Certifying the spin gap of the anion of [12]annulene in the Hubbard model

The neutral parent is C₁₂H₁₂, with the SMILES C1=CC=CC=CC=CC=CC=C1. Its 12 carbons, numbered in that order, have one π orbital each, and the 12 bonds are 1–2–…–12 and 1–12. The Hamiltonian is H = −t Σ hᵢⱼ + U Σ nᵢ↑nᵢ↓, where hᵢⱼ = Σσ (c†ᵢσ cⱼσ + h.c.) hops along a bond. Here t = 1 and U = 2, so energies are in units of t.

For 13 π electrons in this finite lattice model, E(S) is the lowest energy with total spin S. Which spin lies lowest, and by how much?

Bounds are rounded outwards (lower ones down, upper ones up). Gaps and percentages come from the rounded numbers.

The Hückel levels are ±2, ±1.732 (twice), ±1 (twice) and 0 (twice), so 13 free electrons leave an open shell, with three in the two orbitals at 0. That level is spanned by |1⟩ − |3⟩ + |5⟩ − |7⟩ + |9⟩ − |11⟩ and |2⟩ − |4⟩ + |6⟩ − |8⟩ + |10⟩ − |12⟩, which share no atom. The table has the first four of the six possible spins.

S | multiplets | free electrons | E(S) ≤ (Lanczos vector)
1/2 | 339,768 | −14.93 | −8.727
3/2 | 283,140 | −13.93 | −7.991
5/2 | 94,380 | −11.93 | −6.547
7/2 | 13,728 | −9.20 | −4.672

The trial states suggest Δ = E(3/2) − E(1/2) ≈ 0.736, but a positive lower bound on Δ needs a lower bound on E(3/2) above −8.727. We minimize ⟨H⟩ over moments for which ⟨A†B⟩ is a positive semidefinite matrix, and verify the dual solution in interval arithmetic. The sector enters as ⟨A†Z⟩ = 0 for Z = Σnᵢ − 13 and the total Sᶻ − S and S⁺, which annihilate a multiplet's top state. Moments are averaged over the 24 permutations of the atoms that preserve H. Rung 0 draws A and B from 1, cᵢσ, nᵢ, nᵢ↑nᵢ↓, cᵢ↑cᵢ↓ and the spins Sᵢ, and each later rung adds a family, all together with adjoints, spin-rotated images and i ↔ j.

rung | added | moments | seconds | E(1/2) ≥ | E(3/2) ≥ | Δ ≥ | Δ ≤
0 | – | 63 and 63 | 0.5 | −12.929 | −11.929 | −3.202 | 4.938
1 | nᵢ↓cᵢ↑ on the 12 atoms | 87 and 87 | 0.6 | −9.482 | −8.767 | −0.040 | 1.491
2 | Sᶻᵢcⱼ↑ + S⁻ᵢcⱼ↓ on the 12 bonds | 162 and 162 | 1.1 | −9.154 | −8.439 | 0.288 | 1.163
3 | Sᶻᵢcₖ↑ + S⁻ᵢcₖ↓ on the 12 pairs i, k two bonds apart | 281 and 281 | 3.4 | −9.063 | −8.389 | 0.338 | 1.072
4 | c†ⱼ↓cᵢ↑cᵢ↓ on the 12 bonds | 427 and 427 | 6.3 | −9.054 | −8.347 | 0.380 | 1.063
5 | nᵢcⱼ↑ on the 12 bonds | 607 and 607 | 13 | −8.985 | −8.243 | 0.484 | 0.994
6 | c†ᵢσ cⱼσ′ and cᵢσ cⱼσ′ on the 12 bonds | 714 and 714 | 17 | −8.984 | −8.241 | 0.486 | 0.993

Rung 2 is the first to prove Δ > 0, and the last bracket is 69% as wide as the expected gap. For the other spins, rung 1 without the condition on S⁺ gives E(S) ≥ −7.325 for all S ≥ 5/2. So the ground state is a doublet, and these bounds put every other spin at least 0.486 higher. The differences of each rung's two lower bounds, 0.715, 0.715, 0.674, 0.707, 0.742 and 0.743 from rung 1 on, are only estimates. At rung 6, a rotation-invariant mixture with only ⟨S²⟩ ≥ 15/4 has 350 moments and gives E(3/2) ≥ −8.978, a loss of 0.737. Keeping Sᶻ = 3/2 but dropping the condition on S⁺ gives −8.241, with no loss at these digits.

Some uncertified moments at rung 6, beside the symmetry-averaged trial states', are:

moment | S = 1/2, optimum | S = 1/2, trial | S = 3/2, optimum | S = 3/2, trial
⟨Sᶻ₁⟩ | 0.042 | 0.042 | 0.125 | 0.125
⟨h₁₂⟩ | 1.174 | 1.178 | 1.092 | 1.098
electrons per orbital at −1.732 | 1.957 | 1.955 | 1.951 | 1.948
electrons per orbital at −1.000 | 1.958 | 1.938 | 1.878 | 1.942
electrons per orbital at 0.000 | 1.416 | 1.470 | 1.089 | 1.018
electrons per orbital at 1.000 | 0.116 | 0.081 | 0.527 | 0.533
electrons per orbital at 1.732 | 0.052 | 0.052 | 0.049 | 0.058

For other values of U the first rungs give these lower bounds on Δ.

U | E(1/2) ≤ | E(3/2) ≤ | difference | rung 1 | rung 2 | rung 3 | rung 4 | rung 5 | rung 6
1 | −11.627 | −10.773 | 0.854 | 0.532 | 0.652 | 0.684 | 0.713 | 0.764 | 0.766
4 | −4.041 | −3.500 | 0.541 | −0.949 | −0.281 | −0.179 | −0.130 | 0.057 | 0.060
8 | 2.522 | 2.841 | 0.319 | −1.656 | −0.731 | −0.568 | −0.483 | −0.221 | −0.216
16 | 12.191 | 12.354 | 0.163 | −1.866 | −0.887 | −0.670 | −0.586 | −0.178 | −0.177